A particle in a pentomino

· · A
B C D
E · ·

A to E are unit squares. Bound the lowest eigenvalue λ of the continuum −∇² in the lettered region, with ψ = 0 on its walls. How much does λ rise when one square is removed?

Bounds, including those on each rise, are rounded outwards (lower ones down, upper ones up). Gaps and rises come from the printed bounds.

Enlarging the region lowers λ, so the enclosing 3×3 box gives λ ≥ π²(1/9 + 1/9) ≥ 2.193. Rounding it into a disc of the same area 5 also lowers it (Faber–Krahn), so λ ≥ 2.4048²π/5 ≥ 3.633. Along a wall-to-wall chord of length ℓ, the kinetic energy is at least π²/ℓ² per unit probability. Summed over the axis-parallel chords through a point, 1/ℓ² is 1/9 + 1/4 = 13/36 in B and D; 1/9 + 1 = 10/9 in C; 1/4 + 1 = 5/4 in A and E. So λ ≥ 13π²/36 ≥ 3.564.

The inscribed 3×1 rectangle BCD gives λ ≤ 10π²/9 ≤ 10.97. A better trial state mixes the normalized ground states of three rectangles, each extended by zero: u₁ on BCD (3×1, level 10.97), u₂ on AD (1×2, level 12.34) and u₃ on BE (1×2, level 12.34). Where they overlap, (∫uᵢuⱼ, ∫∇uᵢ·∇uⱼ) is (0.214, 0.767) for u₁u₂ and u₁u₃. These are rounded to the safe side, and ψ = 2u₁ + u₂ + u₃ has ∫ψ² ≥ 7.712 and ∫|∇ψ|² ≤ 74.696, so λ ≤ 9.686.

Hersch's method gives each shared edge its own number p, and adds p∫ψ² over that edge to the energy on one side and −p∫ψ² on the other, which changes nothing in total. Each square then separates into intervals with these Robin coefficients at their ends (∞ at walls), and λ is at least the lowest square's level. The table gives each interval's two coefficients and its ground state, with rounded constants and coordinates measured within the square, and adds up the exact levels, each rounded down.

square | x ends: ground state | y ends: ground state | level ≥
A | (∞, ∞): sin(πx) | (−1.4, ∞): sinh(1.14(1−y)) | 9.86 − 1.31 = 8.55
B | (∞, 0.7): sin(1.92x) | (1.4, ∞): sin(2.15(1−y)) | 3.68 + 4.61 = 8.29
C | (−0.7, −0.7): cosh(1.26x − 0.63) | (∞, ∞): sin(πy) | −1.58 + 9.86 = 8.28
D | (0.7, ∞): sin(1.92(1−x)) | (∞, 1.4): sin(2.15y) | 3.68 + 4.61 = 8.29
E | (∞, ∞): sin(πx) | (∞, −1.4): sinh(1.14y) | 9.86 − 1.31 = 8.55

Hence λ ≥ 8.28, set by C. Subdividing tightens this. Each row below uses the optimal p on its grid for the lower bound, and Rayleigh–Ritz with piecewise biquadratic functions for the upper one. Graded parts grow as 1:3:5:… from both ends.

parts per side | numbers p | functions | lower | upper | gap/upper | time
1 | 4 | 9 | 8.34 | 9.31 | 10% | 5 ms
2 equal | 28 | 57 | 8.55 | 9.15 | 6.6% | 7 ms
4 equal | 136 | 273 | 8.80 | 9.08 | 3.1% | 10 ms
8 equal | 592 | 1185 | 8.93 | 9.06 | 1.4% | 40 ms
8 graded | 592 | 1185 | 8.986 | 9.046 | 0.66% | 40 ms
16 graded | 2464 | 4929 | 9.026 | 9.044 | 0.20% | 0.2 s

The certificate's 8.28 closes 86% of the gap between Faber–Krahn's 3.633 and the upper bound 9.044.

Removing a square can only raise λ. The same method encloses the new level, here for three of the squares, beside the (uncertified) probability that it held before. Rises are measured from [9.026, 9.044].

removed | probability | lower | upper | rise
A | 6.8% | 9.380 | 9.407 | 3.7% to 4.3%
B, which cuts off E | 28% | 9.611 | 9.641 | 6.2% to 6.9%
C, which cuts off AD | 31% | 12.33 | 12.34 | 36% to 37%